Replacing the long-range repulsion in the cation of squaric acid by a short-range lower bound

The neutral parent is C₄H₂O₄, with the SMILES O=C1C(O)=C(O)C1=O. Its eight heavy atoms, numbered in that order, have one π orbital each, and the eight bonds are 1–2–3–4, 5–6, 7–8, 2–7, 3–5 and 5–7. The Hamiltonian is H = −t Σ hᵢⱼ + Σ εᵢnᵢ + U Σ nᵢ↑nᵢ↓ + Σ Vᵢⱼ(nᵢ − zᵢ)(nⱼ − zⱼ), where hᵢⱼ = Σσ (c†ᵢσ cⱼσ + h.c.) hops along a bond. Here t = 2.4 eV and U = 11.26 eV. The site energy εᵢ is −4 eV on oxygens 1 and 8, −12 eV on oxygens 4 and 6, and 0 elsewhere. The core charge zᵢ is 2 on atoms 4 and 6, and 1 elsewhere. The geometry is idealized as flat, with bonds of 1.4 Å, regular rings and radial bonds from the rings. The last sum has each pair of atoms once. At r Å apart, Vᵢⱼ is Ohno's form U/√(1 + (Ur/14.4)²) rounded to 0.01 eV, which at the shortest distances gives 7.59 eV at 1.40 Å, 6.11 eV at 1.98 Å and 4.99 eV at 2.59 Å.

E₀ is the lowest energy of this finite Pariser–Parr–Pople model with nine π electrons. How much of the repulsion can a short-range model keep, while staying below it as an operator?

Bounds are rounded outwards (lower ones down, upper ones up), and the uniform repulsion W is rounded down. Errors come from the printed numbers.

Up to one-body terms the repulsion is ½Σᵢⱼ Vᵢⱼnᵢnⱼ, with Vᵢᵢ = U. Its rows for inequivalent atoms are:
atom 1: 11.26, 7.59, 4.99, 3.98, 3.98, 2.91, 4.99, 3.98
atom 2: 7.59, 11.26, 7.59, 4.99, 6.11, 3.98, 7.59, 4.99
atom 3: 4.99, 7.59, 11.26, 7.59, 7.59, 4.99, 6.11, 3.98
atom 4: 3.98, 4.99, 7.59, 11.26, 4.99, 3.98, 3.98, 2.91

Put xᵢ = nᵢ − ρᵢ, with ρ = (1.2, 0.8, 0.91, 1.59, 0.91, 1.59, 0.8, 1.2) rounded from the symmetry-averaged density of H's numerical ground state, so that Σxᵢ = 0; all eigenvalues below are on such neutral vectors. If V − W is positive semidefinite on them, dropping ½x·(V − W)x can only lower the energy. This is Onsager's argument, and it leaves the repulsion W and a one-body potential. The simpler model's ground state, tried in the full H, also gives an upper bound. A uniform on-site W can be as large as V's least eigenvalue, 1.637 eV, whose charge pattern is (0.16, −0.47, 0.47, −0.16, −0.47, 0.16, 0.47, −0.16). With W = 1.63 eV, the dropped term's mean in H's numerical ground state is spread over V's eigenvectors as follows.

eigenvalue v | ⟨x²⟩ along it | ½(v − 1.63)⟨x²⟩
1.637 | 0.7230 | 0.003
2.801 (2 modes together) | 1.1914 | 0.698
5.790 | 0.4405 | 0.916
6.763 | 0.2157 | 0.554
10.699 (2 modes together) | 0.2671 | 1.211

A small semidefinite program then chooses, for each of three ranges, a W that is positive semidefinite on neutral vectors and makes that mean nearly least, and V − W ⪰ 0 is checked exactly after rounding. The table has one entry of each symmetry class where some W isn't 0.

atom or pair | V | W on-site | W up to one bond | W up to two bonds
1 | 11.26 | 4.65 | 5.79 | 6.07
2 | 11.26 | 0.54 | 3.10 | 5.30
3 | 11.26 | 1.14 | 3.49 | 6.17
4 | 11.26 | 3.96 | 6.42 | 6.30
1–2 | 7.59 | 0 | 1.29 | 2.10
2–3 | 7.59 | 0 | 0.59 | 2.50
2–7 | 7.59 | 0 | 0.65 | 2.16
3–4 | 7.59 | 0 | 1.87 | 2.74
3–5 | 7.59 | 0 | 0.52 | 2.63
1–3 | 4.99 | 0 | 0 | 0.64
1–7 | 4.99 | 0 | 0 | 0.28
2–4 | 4.99 | 0 | 0 | 0.31
2–5 | 6.11 | 0 | 0 | 1.27
3–6 | 4.99 | 0 | 0 | 0.48

Each interacting model's energy is certified by Cholesky factorization in every spin sector, in about 2.0 s. The best determinant found gives −49.470 eV, which is 0.792 eV above the last row's upper bound. Errors are measured from that bound, as shares of this correlation energy.

W | largest eigenvalue of V − W | dropped term's mean in H's state | Σ⟨nᵢ↑nᵢ↓⟩ in the simpler model | E₀ ≥ | E₀ ≤ | lower bound's error
none (Hartree) | 10.70 | 5.694 | 2.58 | −56.958 | −48.717 | 845%
uniform on-site | 9.07 | 3.382 | 2.47 | −54.119 | −49.597 | 487%
on-site | 7.81 | 2.430 | 2.42 | −53.001 | −49.872 | 346%
up to one bond | 4.17 | 1.008 | 2.38 | −51.349 | −50.173 | 137%
up to two bonds | 2.94 | 0.396 | 2.36 | −50.684 | −50.234 | 53%
all of V | 0.00 | 0.000 | 2.35 | −50.263 | −50.262 | –

Cutting V off in the fluctuations x, while keeping the one-body potential, isn't safe. Taking U alone or U and the bonds' Vᵢⱼ as W leaves least eigenvalues of −9.62 and −8.80 eV in V − W, and gives energies of about −42.329 and −56.256 eV, the first of which is above E₀.